Ground-state energy in 4 dimensions of matter with the Riesz repulsion 1/r⁹

Identical classical particles lie in 4 dimensions at mean density 1, with the pair energy v(r) = 1/r⁹. Bound e₀, the infimum of the energy per particle e over all periodic configurations, with any cell and any number of particles in it.

Bounds are rounded outwards (lower ones down, upper ones up). Gaps come from the printed bounds.

The potential is a mixture of Gaussians, v = ∫ exp(−τr²) dμ with dμ = τ^(7/2) dτ/Γ(9/2). Each is positive and has a positive transform, so it contributes at least the larger of 0 and [(π/τ)² − 1]/2. So split v at τ = π into the narrow part s = Γ(9/2, πr²)/(Γ(9/2) r⁹) and the wide part w, with ŵ(k) = ∫₀^π (π/τ)² exp(−π²k²/τ) dμ. Poisson summation gives
e = b + ½ Σ n s(r) + ½ Σ m ŵ(k),
where n is the mean number of partners at distance r, m ≥ 0 is the Bragg intensity at |k| > 0 (1 for each reciprocal vector of a lattice), and transforms use exp(−2πik·x). Both sums are nonnegative, as in Onsager's argument, so e₀ ≥ b = [ŵ(0) − w(0)]/2 ≈ (5.93732 − 3.29851)/2, which rounds down to 1.31940.

Crystals, with both sums taken over all shells and their tails bounded:
crystal | first two r (n) | ½ Σ n s | first two k (m) | ½ Σ m ŵ | e, at most
D₄ | 1.189 (24), 1.682 (24) | 1.13422 | 1.189 (24), 1.682 (24) | 0.27930 | 2.7330
A₄ | 1.156 (20), 1.636 (30) | 1.3444 | 1.094 (10), 1.34 (20) | 0.3143 | 2.9781
A₄* | 1.094 (10), 1.34 (20) | 1.48983 | 1.156 (20), 1.636 (30) | 0.30851 | 3.1178
ℤ⁴ | 1 (8), 1.414 (24) | 2.9454 | 1 (8), 1.414 (24) | 0.4516 | 4.7164

The sums can't both be small. For any radial Schwartz function g, Σ n g(r) − Σ m ĝ(k) = ĝ(0) − g(0), so g ≤ s and ĝ ≥ −ŵ give Cohn and Kumar's bound e₀ ≥ b + [ĝ(0) − g(0)]/2. One shell, the same in r and k, satisfies this identity for every cubic in x = πr² times e⁻ˣ if x² − 6x + 6 = 0 and n = m = eˣ/(x − 1). The larger root is x = 4.732, so r = 1.2273 and n = 30.42. A cubic can thus gain at most (30.42/2)(0.06262 + 0.01663), which rounds up to 1.21. With x = πr² and y = πk², the transform takes x, x², x³ times e⁻ˣ to 2 − y, 6 − 6y + y², 24 − 36y + 12y² − y³ times e⁻ʸ. So
g = (3.014 + 0.7958x + 0.7971x² − 0.1655x³) e⁻ˣ has
ĝ = (5.4162 + 0.3796y − 1.1889y² + 0.1655y³) e⁻ʸ.
Interval arithmetic proves both inequalities for this pair, which gains 1.2011: e₀ ≥ 2.52.

Optimized polynomials, verified in the same way. Gaps are relative to the upper bound. The shells (uncertified) are the first with a weight over 0.001 in the relaxed optimum, the cheapest n, m ≥ 0 that obey Poisson's formula to that degree. No configuration need have them.
degree | r (n) | k (m) | lower bound | gap | seconds
3 | 1.227 (30.4) | 1.227 (30.4) | 2.524 | 7.6% | 0.07
7 | 1.207 (26.9), 1.937 (101) | 1.207 (26.9), 1.938 (101) | 2.6398 | 3.4% | 0.1
11 | 1.205 (26.5), 1.904 (83.1) | 1.205 (26.5), 1.904 (83.1) | 2.6510 | 3.0% | 0.1
19 | 1.204 (26.4), 1.891 (76.1) | 1.204 (26.4), 1.891 (76.1) | 2.6545 | 2.9% | 0.2
31 | 1.204 (26.4), 1.89 (75.7) | 1.204 (26.4), 1.89 (75.7) | 2.6546 | 2.9% | 0.3
So 2.6546 ≤ e₀ ≤ 2.7330.

On the D₄ crystal, the slack n (s − g)/2 or m (ŵ + ĝ)/2 of the last g is shared as 6.6% at r = 1.189, 41.3% at r = 1.682, 6.7% at r = 2.06, 3.5% at k = 1.189, 34.8% at k = 1.682, 6.3% at k = 2.06 and 0.8% farther out.

With the g of degree 31, Σ n (s − g) is at most twice the gap of 0.0784 in any configuration at least as good as the best crystal here. For r ≤ 0.95, s − g ≥ 0.68, so a particle averages at most 0.24 partners there, where an ideal gas has 4.0.